A ±J spin glass on the square-octagon lattice, repeating every 36 sites

The infinite square-octagon lattice consists of the integer points (x, y) with exactly one coordinate divisible by 3, with metric R² = x² + y². Spins σ = ±1 have H = −Σ J σσ′, with bonds on the pairs at R² = 1 and those at 2. The couplings have periods (9,0) and (0,9). A cell's sites are a (1,0), b (2,0), c (4,0), d (5,0), e (7,0), f (8,0), g (0,1), h (3,1), i (6,1), j (0,2), k (3,2), l (6,2), m (1,3), n (2,3), o (4,3), p (5,3), q (7,3), r (8,3), s (0,4), t (3,4), u (6,4), v (0,5), w (3,5), x (6,5), y (1,6), z (2,6), A (4,6), B (5,6), C (7,6), D (8,6), F (0,7), G (3,7), K (6,7), L (0,8), M (3,8), N (6,8). Two letters name a bond, which may cross into the next cell. Unless listed, J = 1.

Sample 1: J = −1 on ei, fg, hk, il, pu, wz, AG, CK.
Sample 2: J = −1 on aL, ch, di, ei, eN, lq, vD, xB, xC.
Sample 3: J = −1 on ag, bh, dN, ei, eN, fg, jr, kn, lp, mn, nt, op, ot, pu, qu, rs, ux, wA, zG, BK, FL.
Sample 4: J = −1 on ab, ag, aL, dN, hk, jm, kn, ko, nt, ux, vy, vD, xB, KN.

Bound each sample's ground-state energy per cell, E₀, over all configurations of the infinite lattice.

Per cell, E = −S + 2W, where S is the sum of the strengths |J|, and W is that sum over the broken (positive) terms. A loop with a negative product of J is frustrated: it must break a bond. If such loops are weighted so that those through each term add to at most its strength, their total weight is at most W. Those tried here repeat no letter, and loops must close in the infinite lattice.

Sample 1 has S = 54. Its shortest candidates have 4 terms (agfL, dieN, lpuq, xBKC), and the best weights give W ≥ 4. Breaking ag, di, lp, xB in every cell would pay for these, but gives cdNKBAGM no break. Allowing up to 8 terms (10 candidates) gives 5.
The certificate puts weight 1 on agfL, dieN, lpuq, xBKC, mntwzyvs. So E₀ ≥ −54 + 2·5 = −44.
Setting σ = +1 only on e, f, k, l, n, o, p, t, w, A, B, K, N breaks dN, fL, lq, mn, xB, so W = 5 and E₀ = −44. The shortest loops proved 80% of W.

Sample 2 has S = 54. Its shortest candidates have 4 terms (agfL, bhcM, dieN, lpuq, vyFD), and the best weights give W ≥ 5.
The certificate puts weight 1 on agfL, bhcM, dieN, lpuq, vyFD. So E₀ ≥ −54 + 2·5 = −44.
Setting σ = −1 only on c, d, e, f, q, r, u, x, and reversing all spins with each step of (9,0), breaks aL, cM, dN, pu, DF, so W = 5 and E₀ = −44.

Sample 3 has S = 54. Its shortest candidates have 4 terms (bhcM, dieN, knto, lpuq, xBKC), and the best weights give W ≥ 5.
The certificate puts weight 1 on bhcM, dieN, knto, lpuq, xBKC. So E₀ ≥ −54 + 2·5 = −44.
Setting σ = −1 only on a, b, c, d, e, f, n, p, q, r, x, A, B, G, L, M breaks ch, di, lq, ot, xC, so W = 5 and E₀ = −44.

Sample 4 has S = 54. Its shortest candidates have 4 terms (dieN, jmsr, knto, xBKC), and the best weights give W ≥ 4.
The certificate puts weight 1 on dieN, jmsr, knto, xBKC. So E₀ ≥ −54 + 2·4 = −46.
Setting σ = +1 only on a, k, m, n, s, v, x, N breaks eN, kn, rs, xC, so W = 4 and E₀ = −46.

All this took 3 s.